Particular solutions in a notched octagon

The vertices are A(1, 0), B(6, 0), C(7, 1), D(6, 3), E(4, 4), F(1, 2), G(0, 1) and H(4, 2), anticlockwise. Enclose the lowest eigenvalues of the continuum −∇² with hard walls.

Bounds are rounded outwards (lower ones down, upper ones up), and the relative error ε is rounded up.

In polar coordinates about a corner, with θ = 0 on the next side and continuous across the polygon, write [ν] = J_ν(1.38r) sin νθ. If ν is a multiple of 180°/angle, this vanishes on both adjacent sides. The sum u of the terms below solves −∇²u = 1.38²u exactly, and is fitted to be small on the walls. Every fit starts from an accurate finite-element estimate of the level.

corner | angle | terms | r, θ at (5, 1.5) | value there
A | 33.69° | 0.57[5.343] | 4.272, 20.6° | 0.171
B | 135° | −0.34[4/3] − 0.71[8/3] | 1.803, 78.7° | −0.074
C | 108.43° | −0.22[1.660] | 2.062, 49.4° | −0.110
D | 143.13° | 0.32[1.258] − 0.76[2.515] | 1.803, 82.9° | 0.281
E | 119.74° | 0.36[1.503] − 0.04[3.006] | 2.693, 78.1° | 0.106
F | 168.69° | −0.16[1.067] + 0.03[2.134] − 0.63[3.201] | 4.031, 127.9° | −0.100
G | 30.96° | 0.54[5.813] | 5.025, −8.3° | −0.141
H | 340.35° | 1.1[0.529] + 0.29[1.058] − 0.09[1.587] − 0.51[2.115] + 0.03[2.644] + 0.19[3.173] | 1.118, 119.7° | 0.869

side | u at its midpoint, corner by corner | proved bound on its size along the side
AB | 0.018 − 0.080 − 0.107 + 0.235 − 0.008 − 0.085 = −0.027 | 0.083
BC | 0.084 + 0.241 − 0.073 + 0.048 − 0.085 − 0.121 = 0.094 | 0.097
CD | 0.134 − 0.357 + 0.013 + 0.133 − 0.041 + 0.185 = 0.067 | 0.074
DE | −0.127 + 0.020 − 0.008 − 0.075 + 0.178 + 0.054 = 0.042 | 0.057
EF | −0.034 + 0.001 + 0.056 − 0.242 + 0.030 + 0.192 = 0.003 | 0.038
FG | −0.0022 − 0.1454 − 0.0501 + 0.2325 − 0.0062 − 0.0177 = 0.0109 | 0.012
GH | −0.006 + 0.066 + 0.056 − 0.067 − 0.009 − 0.076 = −0.036 | 0.048
HA | 0.166 + 0.069 − 0.134 − 0.029 − 0.020 − 0.016 = 0.036 | 0.046

On the disc of radius 1.1 about (5, 1.5), the angular mean of u is 1.002 J₀(1.38r), whose square integrates to 1.002²π×1.1²(J₀² + J₁²), with J₀ = 0.502 and J₁ = 0.560 at the rim. So ‖u‖ ≥ 1.46. Then ε = (wall maximum)√area/‖u‖ ≤ 0.097√16/1.46 ≤ 0.27, and Moler–Payne puts a level between 1.38²/(1 ± ε), in [1.49, 2.61]. It is λ₁, since finite elements prove λ₂ ≥ 3.75. Longer sums, with the wavenumber refitted, give:

terms | relative error ε | lower | upper | time
24 | 0.064 | 1.86 | 2.13 | 0.6 s
32 | 0.012 | 1.968 | 2.017 | 0.9 s
40 | 0.0018 | 1.9888 | 1.9961 | 0.9 s
48 | 0.00045 | 1.9915 | 1.9934 | 0.6 s

With one corner left out and all 40 terms placed at the others, ε is useless without H (ν = 0.529), 0.062 without D (ν = 1.258), 0.042 without B (ν = 4/3), 0.024 without E (ν = 1.503), 0.014 without C (ν = 1.660), 0.0020 without G (ν = 5.813), 0.0017 without A (ν = 5.343) and 0.00092 without F (ν = 1.067).

Higher levels are enclosed in the same way, and numbered by finite-element bounds on their neighbours.

level | the one before ≤ | the next ≥ | ε, 48 terms | enclosure
2 | 2.00 | 4.61 | 0.00062 | 3.8181 to 3.8229
3 | 3.83 | 5.70 | 0.00090 | 4.6865 to 4.6951
4 | 4.70 | 7.24 | 0.0019 | 5.793 to 5.816